The best order of 7 unequal ions in a linear harmonic trap

7 classical particles move on the x axis: 2 of kind A (charge q = 1, trap energy 0.5x² + 0.1x), 3 of kind B (charge q = 1, trap energy 0.5x² − 0.2x), 1 of kind C (charge q = 2, trap energy x² − 0.2x) and 1 of kind D (charge q = 4, trap energy 2x² + 0.4x). A pair at distance r adds qq′/r. Find the order in the ground state, and enclose its energy E₀.

Bounds, including the cost of other orders, are rounded outwards (lower ones down, upper ones up), and the closest rival's energy down and its slack up. Percentages come from the printed bounds.

In a fixed order each pair energy is convex in x′ − x, so it lies above its tangent at trial positions, a constant force qq′/r². The particles then decouple. With G the net force on one from the others and the linear term, minimizing kx²/2 − Gx, where k = q, gives E ≥ E_trial − Σ (kx − G)²/(2k) for that whole order. Take AADCBBB at −2.77, −1.93, −0.72, 0.61, 1.46, 2.15, 2.95. For each later particle, a row gives the distance, the pair energy and the force on that particle.
A₁ | 0.84, 1.1905, 1.417 | 2.05, 1.9512, 0.952 | 3.38, 0.5917, 0.175 | 4.23, 0.2364, 0.056 | 4.92, 0.2033, 0.041 | 5.72, 0.1748, 0.031
A₂ | 1.21, 3.3058, 2.732 | 2.54, 0.7874, 0.31 | 3.39, 0.295, 0.087 | 4.08, 0.2451, 0.06 | 4.88, 0.2049, 0.042
D₃ | 1.33, 6.015, 4.523 | 2.18, 1.8349, 0.842 | 2.87, 1.3937, 0.486 | 3.67, 1.0899, 0.297
C₄ | 0.85, 2.3529, 2.768 | 1.54, 1.2987, 0.843 | 2.34, 0.8547, 0.365
B₅ | 0.69, 1.4493, 2.1 | 1.49, 0.6711, 0.45
B₆ | 0.8, 1.25, 1.563
particle | G | kx | slack
A₁ | −2.772 | −2.77 | 2.0×10⁻⁶
A₂ | −1.914 | −1.93 | 0.00013
D₃ | −2.864 | −2.88 | 3.2×10⁻⁵
C₄ | 1.232 | 1.22 | 3.6×10⁻⁵
B₅ | 1.403 | 1.46 | 0.0016
B₆ | 2.167 | 2.15 | 0.00014
B₇ | 2.948 | 2.95 | 2.0×10⁻⁶
The rows' pair energies sum to 4.3479 + 4.8382 + 10.3335 + 4.5063 + 2.1204 + 1.25, and the trap adds 12.6441. The minimum for AADCBBB is therefore in [40.0384, 40.0405].

trial for AADCBBB | lower | upper | gap/E₀
equal spacing 1 from −2.8, matched to the equilibrium | 28 | 42 | 35%
equilibrium rounded to 0.1 | 38.9 | 40.1 | 3.0%
equilibrium rounded to 0.01 | 40.0384 | 40.0405 | 0.0052%
equilibrium rounded to 0.001 | 40.040288 | 40.040338 | 0.00012%

The closest rival, AADBCBB, taken at −2.77, −1.93, −0.73, 0.38, 1.21, 2.11, 2.92, has the unbalanced forces −0.008, −0.025, 0.091, −0.038, −0.015, −0.032, 0.017, so it can't go below its energy less its slack, 40.152 − 0.003 = 40.149. Certifying all 420 orders at their equilibria, in interval arithmetic, took 0.8 s. The table has the lowest 14 and the highest two.
rank | order | spacings | E, at least
1 | AADCBBB | 0.84, 1.21, 1.33, 0.85, 0.69, 0.80 | 40.040334
2 | AADBCBB | 0.84, 1.21, 1.10, 0.83, 0.90, 0.81 | 40.152
3 | AADBBCB | 0.84, 1.20, 1.09, 0.64, 0.83, 1.04 | 40.429
4 | ADACBBB | 1.39, 1.09, 0.82, 0.83, 0.69, 0.79 | 40.435
5 | AABDCBB | 0.81, 0.72, 1.09, 1.35, 0.92, 0.82 | 40.552
6 | ADABCBB | 1.39, 1.07, 0.64, 0.80, 0.89, 0.81 | 40.610
7 | AACDBBB | 0.82, 0.92, 1.30, 1.15, 0.72, 0.81 | 40.629
8 | ADCABBB | 1.40, 1.32, 0.79, 0.64, 0.68, 0.79 | 40.704
9 | AABDBCB | 0.81, 0.72, 1.09, 1.12, 0.87, 1.06 | 40.761
10 | ABADCBB | 0.82, 0.69, 1.10, 1.35, 0.92, 0.82 | 40.763
11 | ADBACBB | 1.39, 1.08, 0.61, 0.80, 0.89, 0.81 | 40.797
12 | ABDACBB | 0.86, 1.17, 1.08, 0.84, 0.90, 0.82 | 40.834
13 | AADBBBC | 0.84, 1.20, 1.08, 0.63, 0.64, 0.89 | 40.887
14 | ADCBABB | 1.40, 1.32, 0.80, 0.62, 0.68, 0.79 | 40.893
419 | CBBABAD | 0.87, 0.60, 0.56, 0.56, 0.57, 1.04 | 45.94
420 | CBBBAAD | 0.87, 0.60, 0.56, 0.55, 0.58, 1.04 | 46.10
The first equilibrium's energy is at most 40.040335. So 40.040334 ≤ E₀ ≤ 40.040335, and the ground state is AADCBBB. Any other order costs at least 0.11 more, about 0.27% of E₀.